A ferromagnet with one antiferromagnetic bond on a graph of six sites and eight bonds

For spins ½, Dᵢⱼ = 1/4 − Sᵢ·Sⱼ projects a pair on its singlet. Up to which K is the polarized state, of energy 0, a ground state?
  (a) H = D₁₂ + D₁₃ + D₂₃ + D₂₄ + D₃₅ + D₄₆ + D₅₆ − K·D₄₅
  (b) H = 4D₁₃ + 3D₂₃ + 4D₂₄ + 4D₃₅ + 3D₄₅ + 4D₄₆ + 4D₅₆ − K·D₁₂
  (c) H = 4D₁₂ + 4D₁₃ + 3D₂₄ + 3D₃₅ + 4D₄₅ + 4D₄₆ + 4D₅₆ − K·D₂₃

Bounds are rounded outwards (lower ones down, upper ones up).

(a) By the octopus inequality of Caputo, Liggett and Richthammer, a star of positive couplings obeys Σᵢ JᵢDₖᵢ ≥ Σ JᵢJⱼDᵢⱼ/ΣJ, summed over the pairs of its ends, just as a star of conductances equals a mesh. Remove sites 1, 2, 3 and 6 in turn:
  D₁₂ + D₁₃ ≥ (1/2)D₂₃, making (3/2)D₂₃
  (3/2)D₂₃ + D₂₄ ≥ (3/5)D₃₄
  (3/5)D₃₄ + D₃₅ ≥ (3/8)D₄₅
  D₄₆ + D₅₆ ≥ (1/2)D₄₅, making (7/8)D₄₅
So H ≥ (7/8 − K)D₄₅, whatever the number of flipped spins.

One flipped spin with amplitudes cᵢ has 2⟨ψ|Dᵢⱼ|ψ⟩ = (cᵢ − cⱼ)². Take the network's voltages, in reverse order: c₄ = 8, c₅ = 0,
  c₆ = (c₄ + c₅)/2 = 4
  c₃ = (5c₅ + 3c₄)/8 = 3
  c₂ = (3c₃ + 2c₄)/5 = 5
  c₁ = (c₂ + c₃)/2 = 4
Then 2⟨ψ|H|ψ⟩ = 1² + 1² + 2² + 3² + 3² + 4² + 4² − 8²K = 56 − 64K. The threshold is exactly K = 7/8 = 0.875.

Subtracting the mean of c leaves this unchanged, and makes the squared norm 130 − 24²/6 = 34. At K = 1, then, the ground-state energy is at least 7/8 − 1 = −1/8 = −0.125 and at most (56 − 64)/(2·34) = −2/17 ≤ −0.1176. Numerically (uncertified) it is −0.118.

(b) Remove sites 6, 4, 5 and 3 in turn:
  4D₄₆ + 4D₅₆ ≥ 2D₄₅, making 5D₄₅
  4D₂₄ + 5D₄₅ ≥ (20/9)D₂₅
  (20/9)D₂₅ + 4D₃₅ ≥ (10/7)D₂₃, making (31/7)D₂₃
  4D₁₃ + (31/7)D₂₃ ≥ (124/59)D₁₂
So H ≥ (124/59 − K)D₁₂.

The voltages are c₁ = 59, c₂ = 0,
  c₃ = (28c₁ + 31c₂)/59 = 28
  c₅ = (9c₃ + 5c₂)/14 = 18
  c₄ = (4c₂ + 5c₅)/9 = 10
  c₆ = (c₄ + c₅)/2 = 14
Then 2⟨ψ|H|ψ⟩ = 4·31² + 3·28² + 4·10² + 4·10² + 3·8² + 4·4² + 4·4² − 59²K = 7316 − 3481K. The threshold is exactly K = 124/59 ≈ 2.1017.

The squared norm becomes 4885 − 129²/6 = 4223/2. At K = 3, then, the ground-state energy is at least 124/59 − 3 = −53/59 ≥ −0.8984 and at most (7316 − 10443)/(2·(4223/2)) = −3127/4223 ≤ −0.7404. Numerically it is −0.772.

(c) Remove sites 1, 6, 4 and 5 in turn:
  4D₁₂ + 4D₁₃ ≥ 2D₂₃
  4D₄₆ + 4D₅₆ ≥ 2D₄₅, making 6D₄₅
  3D₂₄ + 6D₄₅ ≥ 2D₂₅
  2D₂₅ + 3D₃₅ ≥ (6/5)D₂₃, making (16/5)D₂₃
So H ≥ (16/5 − K)D₂₃.

The voltages are c₂ = 10, c₃ = 0,
  c₅ = (3c₃ + 2c₂)/5 = 4
  c₄ = (c₂ + 2c₅)/3 = 6
  c₆ = (c₄ + c₅)/2 = 5
  c₁ = (c₂ + c₃)/2 = 5
Then 2⟨ψ|H|ψ⟩ = 4·5² + 4·5² + 3·4² + 3·4² + 4·2² + 4·1² + 4·1² − 10²K = 320 − 100K. The threshold is exactly K = 16/5 = 3.2.

The squared norm becomes 202 − 30²/6 = 52. At K = 4, then, the ground-state energy is at least 16/5 − 4 = −4/5 = −0.8 and at most (320 − 400)/(2·52) = −10/13 ≤ −0.7692. Numerically it is −0.772.